Weighted clusters for the spin-1/2 XXZ model on the Cairo pentagonal lattice, J = (1, 1), Δ = 3

Spins 1/2 sit on the infinite Cairo pentagonal lattice (the dual of the tiling 3².4.3.4). Its 2D cell has six sites (A1, A2, B1 to B4), and B2(0,−1) is B2 shifted by (0,−1) cells. Each cell's ten bonds form two symmetry classes:
class 1, J₁ = 1: A1–B1, A1–B2(0,−1), A1–B3, A1–B4, A2–B1(1,0), A2–B2, A2–B3, A2–B4(1,1) (making a connected net)
class 2, J₂ = 1: B1–B2, B3–B4(1,0) (making dimers)
H = Σ J (SˣᵢSˣⱼ + SʸᵢSʸⱼ + Δ SᶻᵢSᶻⱼ) counts each bond once, with Δ = 3 and ħ = 1. Bound the ground-state energy per site, e.

Bounds are rounded outwards (lower ones down, upper ones up). Unless stated otherwise, gaps and percentages come from the printed numbers.

Let t₁, t₂ be the means of ⟨SˣSˣ + SʸSʸ⟩ over each class and z₁, z₂ those of ⟨SᶻSᶻ⟩ over each class. Then e = (4/3)t₁ + (1/3)t₂ + 4z₁ + z₂. One bond splits by its total Sᶻ, with levels −1.25, −0.25, 0.75. Term by term, e ≥ −(5/3) × 1.25 > −2.0834.

Any state bounds e from above. These repeat a unit along the given cell vectors, perhaps with commuting or disjoint gates on top, so that interval arithmetic can evaluate them on the infinite lattice.
optimized unit | repeated by | e ≤
twelve unentangled spins | (1,1) (1,−1) | −0.7665
twelve spins with 20 commuting gates exp(−iθSᶻSᶻ), one a bond, in local axes | (1,1) (1,−1) | −0.8795
one 12-site cluster | (1,1) (1,−1) | −0.8826
one 12-site cluster joined by three 4-site gates | (1,1) (1,−1) | −0.9031

For Anderson's cluster bound, spread one cell's total couplings, 8 for t₁, 2 for t₂, 24 for z₁ and 6 for z₂, over the matching terms in a cluster, to make an operator W. Averaged over its symmetry copies, ⟨W⟩ = 6e in the ground state, so e ≥ λ/6 for its lowest eigenvalue λ. The weights can be tuned, and other terms added with weights that cancel over equivalent places, since neither changes that average. These are six of 50 clusters tried with tuned weights, each the best trade-off of bound and simplicity in its size range, except V, picked as a weaker contrast:
I, B1 with two of its three neighbours and two further sites: B1, A1, A2(−1,0), B4, B3(−1,0)
II, A1 with its four neighbours and two further sites: A1, B1, B2(0,−1), B3, B4, B1(0,−1), A2(−1,−1)
III, A1 with its four neighbours and four further sites: A1, B1, B2(0,−1), B3, B4, B1(0,−1), A2(−1,−1), B2, A2
IV, B1 with its three neighbours and eight further sites: B1, B2, A1, A2(−1,0), B3, B4(0,1), A2, A1(0,1), B4, B3(−1,0), B2(−1,0), B2(0,−1)
V, a class-2 bond with its four neighbours and six further sites: B1, B2, A1, A2, A1(0,1), A2(−1,0), B3, B4(0,1), B4, B3(−1,0), B3(0,1), B4(1,1)
VI, B1 with its three neighbours and ten further sites: B1, B2, A1, A2(−1,0), B3, B4(0,1), A2, A1(0,1), B4, B3(−1,0), B2(−1,0), B2(0,−1), B3(0,1), B4(1,1)

The table has certified lower bounds on e, with the number of free weights in brackets. The gap is from a row's best bound to the best trial state's energy, relative to that energy's magnitude, 0.9031.
cluster | sites | bonds by class | equal weights | tuned weights | added pair terms | added four-site terms | gap | seconds
I | 5 | 4+1 | −1.0746 | −1.0746 (2) | none free | none free | 19% | 0.1
II | 7 | 6+1 | −1.2055 | −1.0541 (10) | −1.0267 (22) | −1.0166 (79) | 13% | 0.5
III | 9 | 8+2 | −1.0600 | −1.0258 (6) | −1.0099 (14) | not run | 12% | 0.5
IV | 12 | 12+2 | −1.1458 | −0.9820 (12) | −0.9530 (40) | not run | 5.5% | 3
V | 12 | 12+3 | −1.0944 | −0.9947 (6) | −0.9846 (12) | not run | 9.0% | 2
VI | 14 | 14+3 | −1.1293 | −0.9783 (16) | −0.9507 (62) | not run | 5.3% | 29
On VI, tuned weights close 67% of the gap from −1.1293 and added pair terms 12%.

Number the sites of IV from 1 to 12. Each row's terms share its weight evenly.
for | terms | equal weight | mean in a ground state of that W | tuned weight
t₁ | 1–3, 1–4 | 4/3 | −0.046 | 2.72
t₁ | 2–7, 2–8 | 4/3 | −0.061 | 1.61
t₁ | 3–5, 4–6 | 4/3 | −0.078 | 1.05
t₁ | 3–9, 4–10 | 4/3 | −0.083 | 1.23
t₁ | 3–12, 4–11 | 4/3 | −0.318 | 1.01
t₁ | 5–7, 6–8 | 4/3 | −0.386 | 0.38
t₂ | 1–2 | 1 | −0.411 | 1.77
t₂ | 9–10 | 1 | −0.320 | 0.23
z₁ | 1–3, 1–4 | 4 | −0.028 | 8.08
z₁ | 2–7, 2–8 | 4 | −0.074 | 4.68
z₁ | 3–5, 4–6 | 4 | −0.114 | 4.13
z₁ | 3–9, 4–10 | 4 | −0.157 | 3.39
z₁ | 3–12, 4–11 | 4 | −0.238 | 0.56
z₁ | 5–7, 6–8 | 4 | −0.241 | 3.16
z₂ | 1–2 | 3 | −0.238 | 4.82
z₂ | 9–10 | 3 | −0.241 | 1.18
Equal weights let z₁ be −0.241 on 5–7 but −0.028 on the equivalent 1–3. Tuning gives these two terms the weights 1.6 and 4.0, and both means become −0.128 in a mixture of the tuned W's lowest states. For total Sᶻ = 0, 1, 2, 3, 4, W's lowest levels are −5.8916, −5.8922, −5.8911, −5.8666, −2.1984, and no other sector goes below the least of them. With these rounded weights, interval Cholesky factorization proves W ≥ −5.8923, so e ≥ −0.9821. The table's −0.9820 comes from a separate certificate, with the weights tuned to seven decimals.

That optimum still tells apart operators that the lattice makes equivalent. Added terms equalize the sets (a), (b) and (c) in turn, each the best of up to four tried, using ten of the 28 further free weights.
set | added terms | mean just before its turn | weight
(a) | Sᶻ₁Sᶻ₅, Sᶻ₁Sᶻ₆ | 0.025 | −1.28
(a) | Sᶻ₁Sᶻ₉, Sᶻ₁Sᶻ₁₀ | 0.028 | 0.95
(a) | Sᶻ₂Sᶻ₅, Sᶻ₂Sᶻ₆ | 0.019 | −2.87
(a) | Sᶻ₆Sᶻ₁₁, Sᶻ₅Sᶻ₁₂ | 0.111 | 1.64
(a) | Sᶻ₁₀Sᶻ₁₁, Sᶻ₉Sᶻ₁₂ | 0.107 | 1.56
(b) | SˣSˣ + SʸSʸ on 1–5, 1–6 | 0.010 | −0.23
(b) | SˣSˣ + SʸSʸ on 1–9, 1–10 | 0.018 | 0.73
(b) | SˣSˣ + SʸSʸ on 2–5, 2–6 | −0.007 | −0.78
(b) | SˣSˣ + SʸSʸ on 5–12, 6–11 | 0.086 | 0.11
(b) | SˣSˣ + SʸSʸ on 9–12, 10–11 | 0.088 | 0.17
(c) | Sᶻ₃Sᶻ₄ | 0.033 | 0.93
(c) | Sᶻ₃Sᶻ₇, Sᶻ₄Sᶻ₈ | 0.011 | −1.57
(c) | Sᶻ₇Sᶻ₈ | 0.055 | 0.64
The 16 earlier weights are now 3.41, 1.07, 1.08, 1.28, 0.92, 0.24, 1.72, 0.28, 8.46, 3.81, 3.8, 4.28, 3.68, −0.03, 5.37, 0.63. With this rounding, W ≥ −5.7626, so e ≥ −0.9605, a gain of 0.0216. With unrounded weights, the three steps bring 66%, 16% and 18% of the gain. The table's −0.9530 comes from a separate certificate, with all 40 free weights tuned to seven decimals.

The best lower bound is the table's entry for VI with added pair terms, whose certificate isn't printed. So −0.9507 ≤ e ≤ −0.9031, which is 0.1366 to 0.1842 below the unentangled state's −0.7665. Diagonalizing 12 sites with periods (1,1) (1,−1) gives an uncertified −0.9451.
uncertified mean | optimum of cluster VI | best trial state | difference × coefficient in e
t₁ | −0.1441 | −0.0880 | 0.0748
t₂ | −0.2420 | −0.2767 | −0.0116
z₁ | −0.1250 | −0.1168 | 0.0328
z₂ | −0.1779 | −0.2264 | −0.0485
The last column adds up to 0.0475, which differs from cluster VI's gap of 0.0476 owing to rounding.

Retuning cluster IV, without added terms, at other values of Δ gives these bounds, beside its uncertified means:
Δ | e ≥ | t₁ | t₂ | z₁ | z₂
0 | −0.3981 | −0.22 | −0.30 | −0.07 | −0.11
1 | −0.5552 | −0.20 | −0.29 | −0.10 | −0.15
2 | −0.7581 | −0.18 | −0.26 | −0.12 | −0.17
4 | −1.2156 | −0.15 | −0.21 | −0.13 | −0.18
5 | −1.4545 | −0.14 | −0.20 | −0.14 | −0.18
7 | −1.9407 | −0.13 | −0.18 | −0.14 | −0.18
Used as a trial state at another Δ, the original ground state has energy e + ((4/3)z₁ + (1/3)z₂)(Δ − 3), which can't be below that row's bound. Since e ≤ −0.9031, Δ = 7 gives (4/3)z₁ + (1/3)z₂ ≥ (−1.9407 + 0.9031)/4 ≥ −0.260 and Δ = 1 gives (4/3)z₁ + (1/3)z₂ ≤ (−0.5552 + 0.9031)/(−2) ≤ −0.173.